Ising model on the hyperkagome lattice, with J₁, J₂′, J₂″ and J₂‴

The infinite hyperkagome lattice has sites (1,−1,−1), (2,0,−1), (−1,1,−1), (1,0,0), (0,1,0), (−1,2,0), (−1,−1,1), (0,0,1), (2,2,1), (0,−1,2), (2,1,2), (1,2,2), repeated with periods (4,0,0), (0,4,0) and (0,0,4), with metric R² = x² + y² + z². Each site has a spin σ = ±1, and H = Σ J σᵢσⱼ, counting each pair once, with couplings labelled by symmetry class.

class | R² | example | pairs per site
1 | 2 | (1,0,0) to (0,1,0) | 2
2′ | 6 | (1,0,0) to (−1,−1,1) | 1
2″ | 6 | (0,1,0) to (2,2,1) | 1
2‴ | 6 | (1,0,0) to (2,2,1) | 1

Bound the ground-state energy per site, E₀, for (J₁, J₂′, J₂″, J₂‴) = (−8, 5, −2, 5), (5, 3, 1, 2), (6, 2, −2, −1), (5, −1, 1, −3) and (8, 8, 3, 1).

With spatial averages C = ⟨σᵢσⱼ⟩, the energy per site is E = 2J₁C₁ + J₂′C₂′ + J₂″C₂″ + J₂‴C₂‴. An inequality that holds in every state of a small cluster can be averaged over all the cluster's symmetry images. That makes it a linear constraint on these moments in any configuration, periodic or not. Below, a, b, c, … are the values on a cluster's sites, in order, and brackets give the classes of their pairs. Each step adds a constraint that the last optimum violates, and minimizes E again. The steps were picked from a wider search, with the final certificate known.

For (−8, 5, −2, 5), E = −16C₁ + 5C₂′ − 2C₂″ + 5C₂‴. Term by term, E ≥ −28 at the moments (C₁, C₂′, C₂″, C₂‴) = (1, −1, 1, −1).
On the triangle a (1,−1,−1), b (1,0,0), c (0,1,0) [ab, bc in class 1; ac in 2′], ⟨(a−b+c)²⟩ = 3 − 4C₁ + 2C₂′ ≥ 1, as the sum is odd, so L₁ = 1 − 2C₁ + C₂′ ≥ 0. It was −2 at the last optimum; now linear programming gives E ≥ −18 at (1, 1, 1, −1).
On the triangle a (1,0,0), b (0,1,0), c (2,2,1) [ab in 1; bc in 2″; ac in 2‴], (a−b+c)² ≥ 1 gives L₂ = 1 − C₁ − C₂″ + C₂‴ ≥ 0. It was −2; now E ≥ −14 at (1, 1, −1, −1).
On (1,0,0), (3,−1,1), (2,1,2) [all pairs in class 2″], (a+b+c)² ≥ 1 gives L₃ = 1 + 3C₂″ ≥ 0. It was −2; now E ≥ −12 at (1, 1, −1/3, −1/3).
On the rectangle a (0,1,0), b (0,0,1), c (−2,1,2), d (−2,2,1) [ab, cd in 1; da in 2′; bc in 2‴], one of a = b, b ≠ c, c = d, d = a must fail. Their failure rates obey 2(1 − C₁)/2 + (1 + C₂‴)/2 + (1 − C₂′)/2 ≥ 1, or L₄ = 2 − 2C₁ − C₂′ + C₂‴ ≥ 0. It was −4/3; now E ≥ −104/9 at (5/9, 1/9, −1/3, −7/9).
The certificate is E + 104/9 = (16/3)L₁ + (14/3)L₂ + (8/9)L₃ + (1/3)L₄, in which no term is negative. From above, a search of periodic cells suggests σ = −1 only at (2,2,−3), (2,1,−2), (1,2,−2), (2,0,−1), (3,1,−1), (1,3,−1), (1,0,0), (0,1,0), (0,0,1), (3,1,3), (0,1,4), (3,2,4), (0,0,5), (2,2,5), (3,3,5), (1,2,6), (0,3,6), (1,3,7), with periods (4,0,0), (0,4,0), (0,0,12) (36-site cell). Per cell 16 of 72, 16 of 36, 24 of 36 and 32 of 36 pairs are antiparallel, which matches the optimum, so E₀ = −104/9.
Relative to the ordering energy (a uniformly random configuration’s energy minus this one’s), 104/9, the gap went 142%, 56%, 21%, 3.8%, 0, and dropping one constraint reopens it to 90% (L₁), 30% (L₂), 3.8% (L₃) or 3.8% (L₄). For general couplings the multipliers are (J₂′ − 2J₁ − J₂‴)/3 on L₁, (2J₁ + 2J₂′ + 4J₂‴)/3 on L₂, (2J₁ + 2J₂′ + 3J₂″ + 4J₂‴)/9 on L₃ and (−2J₁ − 2J₂′ − J₂‴)/3 on L₄. Varying J₂″ alone, the proof holds for J₂″ ≥ −14/3. Below −14/3 the structure is beaten by σ = +1 everywhere, with moments (1, 1, 1, 1).

For (5, 3, 1, 2), E = 10C₁ + 3C₂′ + C₂″ + 2C₂‴. With L₁ to L₄, E ≥ −46/3 at (−1, −1, −1/3, −1).
On (1,0,0), (0,1,0), (0,0,1) [all pairs in class 1], (a+b+c)² ≥ 1 gives L₅ = 1 + 3C₁ ≥ 0. It was −2; now E ≥ −26/3 at (−1/3, −1, −1/3, −1).
On the sites of L₁, (a+b+c)² ≥ 1 gives L₆ = 1 + 2C₁ + C₂′ ≥ 0. It was −2/3; now E ≥ −20/3 at (−1/3, −1/3, −1/3, −1).
On the sites of L₂, (a+b+c)² ≥ 1 gives L₇ = 1 + C₁ + C₂″ + C₂‴ ≥ 0. It was −2/3; now E ≥ −6 at (−1/3, −1/3, 1/3, −1).
The certificate is E + 6 = L₅ + 3L₆ + L₇ + (1 + C₂‴). Take σ = −1 only at (0,−1,−2), (1,2,−2), (0,3,−2), (2,5,−2), (2,0,−1), (3,−2,0), (1,0,0), (3,2,0), (1,4,0), (0,5,0), (0,0,1), (3,3,1), (1,2,2), (2,5,2), (1,−1,3), (2,0,3), (3,1,3), (1,3,3), (3,5,3), (0,5,4), (2,−2,5), (0,0,5), (2,2,5), (3,3,5), with periods (4,0,0), (0,8,0), (0,0,8) (48-site cell). Per cell 64 of 96, 32 of 48, 16 of 48 and 48 of 48 pairs are antiparallel, which matches the optimum, so E₀ = −6.
Relative to the ordering energy, 6, the gap went 156%, 44%, 11%, 0, and dropping one constraint reopens it to 33% (L₅), 33% (L₆) or 11% (L₇). The simpler choice of σ = −1 only where z ≡ 0 mod 2 (12-site cell) has moments (−1/3, −1/3, −1/3, −1/3), so the certificate's nonzero term is 1 + C₂‴ = 2/3, and it lies 2/3 above the lower bound.

For (6, 2, −2, −1), E = 12C₁ + 2C₂′ − 2C₂″ − C₂‴. With L₁ to L₇, E ≥ −23/3 at (−1/3, −1/3, 1, 1).
On the sites of L₂, (a+b−c)² ≥ 1 gives L₈ = 1 + C₁ − C₂″ − C₂‴ ≥ 0. It was −4/3; now E ≥ −19/3 at (−1/3, −1/3, 1, −1/3).
The certificate is E + 19/3 = (7/3)L₅ + 2L₆ + L₈ + (1 − C₂″). Take σ = −1 only at (2,1,−2), (2,0,−1), (3,−2,0), (0,1,0), (0,0,1), (2,2,1), (3,3,1), (1,2,2), (0,3,2), (1,−1,3), (3,1,3), (1,0,4), with periods (4,0,0), (0,4,4), (0,4,−4) (24-site cell). Per cell 32 of 48, 16 of 24, 0 of 24 and 16 of 24 pairs are antiparallel, which matches the optimum, so E₀ = −19/3.
Relative to the ordering energy, 19/3, the gap went 21%, 0, and dropping one constraint reopens it to 74% (L₅), 21% (L₆) or 21% (L₈). As C₂′ = −1/3 − (2/3)L₅ + L₆, any configuration within ε of E₀ has −1/3 − (2/7)ε ≤ C₂′ ≤ −1/3 + (1/2)ε.

For (5, −1, 1, −3), E = 10C₁ − C₂′ + C₂″ − 3C₂‴. With L₁ to L₈, E ≥ −23/3 at (−1/3, 1, −1/3, 1).
On a (2,1,2), b (0,0,1), c (0,1,0), d (1,2,−2), e (3,1,−1), f (4,0,1) [bc in 1; de, ef in 2′; ab, cd, fa in 2‴], one of a = b, b ≠ c, c = d, d = e, e = f, f = a must fail. Their failure rates obey 3(1 − C₂‴)/2 + (1 + C₁)/2 + 2(1 − C₂′)/2 ≥ 1, or L₉ = 4 + C₁ − 2C₂′ − 3C₂‴ ≥ 0. It was −4/3; now E ≥ −7 at (−1/3, 1/3, −1/3, 1).
The certificate is E + 7 = (1/3)L₃ + (19/6)L₅ + (1/2)L₉ + (3/2)(1 − C₂‴). Take σ = −1 only at (1,−2,−2), (0,−1,−2), (2,1,−2), (0,3,−2), (3,1,−1), (2,4,−1), (3,5,−1), (1,0,0), (1,4,0), (0,5,0), (2,−2,1), (0,0,1), (2,2,1), (3,3,1), (1,−2,2), (2,1,2), (1,−1,3), (1,3,3), (2,4,3), (3,−2,4), (3,2,4), (0,5,4), (0,0,5), (3,3,5), with periods (4,0,0), (0,8,0), (0,0,8) (48-site cell). Per cell 64 of 96, 16 of 48, 32 of 48 and 0 of 48 pairs are antiparallel, which matches the optimum, so E₀ = −7.
Relative to the ordering energy, 7, the gap went 9.5%, 0, and dropping one constraint reopens it to 9.5% (L₃), 76% (L₅) or 9.5% (L₉). For general couplings the multipliers are J₂″/3 on L₃, (4J₁ + J₂′)/6 on L₅, −J₂′/2 on L₉ and (3J₂′ − 2J₂‴)/2 on (1 − C₂‴). Varying J₂″ alone, the proof holds for J₂″ ≥ 0.

For (8, 8, 3, 1), E = 16C₁ + 8C₂′ + 3C₂″ + C₂‴. With L₁ to L₉, E ≥ −29/3 at (0, −1, −1/3, −2/3).
On a (3,3,1), b (3,2,0), c (2,0,−1), d (0,−1,−2), e (−1,1,−1), f (0,0,1), g (2,1,2) [ab in 1; bc, cd, ef, ga in 2′; de, fg in 2‴], one of a ≠ b, b ≠ c, c ≠ d, d ≠ e, e ≠ f, f ≠ g, g ≠ a must fail. Their failure rates obey (1 + C₁)/2 + 4(1 + C₂′)/2 + 2(1 + C₂‴)/2 ≥ 1, or L₁₀ = 5 + C₁ + 4C₂′ + 2C₂‴ ≥ 0. It was −1/3; now E ≥ −260/27 at (−1/27, −25/27, −1/3, −17/27).
On a (0,−1,−2), b (1,−1,−1), c (−2,0,−1), d (−1,1,−1), e (−1,−2,0), f (1,0,0), g (0,1,0), k (−1,−1,1), l (0,0,1), add these lines, whose means follow the arrows:
  8(fg + fl + gl) + 5(bf + dg + kl) + ab + cd + ek → 42C₁
  8(bg + dl + fk) → 24C₂′
  6(ac + ae + ce) → 18C₂″
  4(ad + be + ck) → 12C₂‴
  4(bl + df + gk) − 4(af + cg + el) → 0, in a further class 2, with R² = 6
  3(bd + bk + dk) − 3(ag + cl + ef) → 0, in a further class 3, with R² = 8
Over 2⁹ states the least sum is −36, so L₁₁ = 6 + 7C₁ + 4C₂′ + 3C₂″ + 2C₂‴ ≥ 0. It was −2/9; now E ≥ −86/9 at (−1/9, −7/9, −1/3, −5/9).
The certificate is E + 86/9 = (5/9)L₃ + (20/3)L₆ + (1/3)L₇ + (1/3)L₁₁. Take σ = −1 only where z ≡ 0 mod 2 (12-site cell). Per cell 16 of 24, 8 of 12, 8 of 12 and 8 of 12 pairs are antiparallel, and the moments are (−1/3, −1/3, −1/3, −1/3), so −86/9 ≤ E₀ ≤ −28/3. The gap, (1/3)·(2/3) = 2/9, comes from L₁₁ = 2/3. The search did not close it.
Relative to the ordering energy, 28/3, the gap went 3.6%, 3.2%, 2.4%, and dropping one constraint widens it to 14% (L₃), 46% (L₆), 3.6% (L₇) or 3.2% (L₁₁).

The searches whose results were kept took 0.7 s.